A trapped electron with 32 nuclei, in a field

An electron spin 1/2 has H = 500 Sᶻ + Σ A S·I (model values, MHz) with 8 × ²³Na (I = 3/2, A = 6), 12 × ³⁹K (I = 3/2, A = 2) and 12 × ¹⁹F (I = 1/2, A = 1). Bound the lowest energy E at M = Sᶻ + Σ Iᶻ = −29/2, −1/2 and 37/2.

Bounds are rounded outwards (lower ones down, upper ones up), and the pieces' minima and the coefficients in Hψ/ψ are rounded down. Gains and percentages come from the printed bounds.

A star of bonds has no sign problem, so by Perron–Frobenius each group's total spin K is maximal in the lowest state, K = (12, 18, 6). Give each a piece A S·K + βSᶻ − μm, with m = Sᶻ + Kᶻ. These sum to H − μM if Σβ = 500 + 2μ, and then E ≥ μM + the sum of their minima. Their lower Breit–Rabi levels are −A/4 − μm − ½√(A²(K+½)² + 2Aβm + β²), or AK/2 ± β/2 − μm in the stretched states m = ±(K+½). With μ = 0, β = (330, 129, 41) gives E ≥ −201.541 − 82.720 − 23.565 = −307.826 at every M.

Barta's bound is E ≥ min Hψ/ψ for any ψ > 0, with the off-diagonal elements made negative. View a group as 2K qubits with n up, and take ψ = Π zⁿ. To the diagonal energy, flip-flops add −Σ|A|z(2K − n)/2 with the electron up, and −Σ|A|n/(2z) with it down.

M = −29/2. The basis state Sᶻ = −1/2, Kᶻ = (10, −18, −6) gives E ≤ −(500 + 6×10 − 2×18 − 1×6)/2 = −259. With μ = −2.65 the minima are:
  A = 6, β = 434.78, at m = 19/2: −1.5 + 25.175 − ½√(75² + 49564.92 + 434.78²) ≥ −223.420
  A = 2, β = 55.17, at m = −37/2 (stretched): 18 − 27.585 − 49.025 ≥ −58.610
  A = 1, β = 4.75, at m = −13/2 (stretched): 3 − 2.375 − 17.225 ≥ −16.600
So E ≥ −223.420 − 58.610 − 16.600 + 38.425 = −260.205. With z = (6.48, 0.406, 1), Hψ/ψ is at least:
  electron up, Σn = 21: −294.176 + 22.44n₁ + 1.406n₂ + n₃, least at (0, 9, 12): −269.522
  electron down, Σn = 22: −193 − 3.463n₁ − 3.464n₂ − n₃, least at (0, 22, 0): −269.208
So E ≥ −269.522 by Barta. Diagonalizing 429 states certifies [−260.20430, −260.20429], with ⟨Kᶻ⟩ ≈ (9.96, −17.97, −6.00).

M = −1/2. The basis state Sᶻ = −1/2, Kᶻ = (12, −6, −6) gives E ≤ −(500 + 6×12 − 2×6 − 1×6)/2 = −277. With μ = −1.04 the minima are:
  A = 6, β = 178, at m = 23/2: −1.5 + 11.96 − ½√(75² + 24564 + 178²) ≥ −113.912
  A = 2, β = 309, at m = −13/2: −0.5 − 6.76 − ½√(37² − 8034 + 309²) ≥ −156.271
  A = 1, β = 10.92, at m = −13/2 (stretched): 3 − 5.46 − 6.76 ≥ −9.220
So E ≥ −113.912 − 156.271 − 9.220 + 0.52 = −278.883. With z = (6.07, 5.83, 1), Hψ/ψ is at least:
  electron up, Σn = 35: −459.92 + 21.21n₁ + 6.83n₂ + n₃, least at (0, 23, 12): −290.83
  electron down, Σn = 36: −193 − 3.495n₁ − 1.172n₂ − n₃, least at (24, 12, 0): −290.944
So E ≥ −290.944 by Barta. Diagonalizing 649 states certifies [−278.0792, −278.0791], with ⟨Kᶻ⟩ ≈ (11.91, −5.93, −5.98).

M = 37/2. The basis state Sᶻ = −1/2, Kᶻ = (12, 13, −6) gives E ≤ −(500 + 6×12 + 2×13 − 1×6)/2 = −296. With μ = −0.9 the minima are:
  A = 6, β = 240, at m = 23/2: −1.5 + 10.35 − ½√(75² + 33120 + 240²) ≥ −146.348
  A = 2, β = 245.2, at m = 25/2: −0.5 + 11.25 − ½√(37² + 12260 + 245.2²) ≥ −125.037
  A = 1, β = 13, at m = −13/2 (stretched): 3 − 6.5 − 5.85 ≥ −9.350
So E ≥ −146.348 − 125.037 − 9.350 − 16.65 = −297.385. With z = (10.3, 32.9, 1), Hψ/ψ is at least:
  electron up, Σn = 54: −1739 + 33.9n₁ + 33.9n₂ + n₃, least at (24, 18, 12): −303.2
  electron down, Σn = 55: −193 − 3.292n₁ − 1.031n₂ − n₃, least at (24, 31, 0): −303.969
So E ≥ −303.969 by Barta. Diagonalizing 325 states certifies [−296.7446, −296.7445], with ⟨Kᶻ⟩ ≈ (11.96, 13.02, −5.99).

Each bound's distance from the upper end of E's enclosure, relative to that end's gain below the basis state. The last two bounds optimize a log ψ that is quadratic in the n's:
M | gain | pieces | Barta | quadratic, lower | quadratic, upper
−29/2 | 1.20429 | 0.059% | 774% | −260.225 (1.7%) | −260.20428 (<0.01%)
−1/2 | 1.0791 | 74% | 1192% | −279.14 (98.3%) | −278.0749 (0.39%)
37/2 | 0.7445 | 86% | 970% | −297.404 (89%) | −296.7431 (0.19%)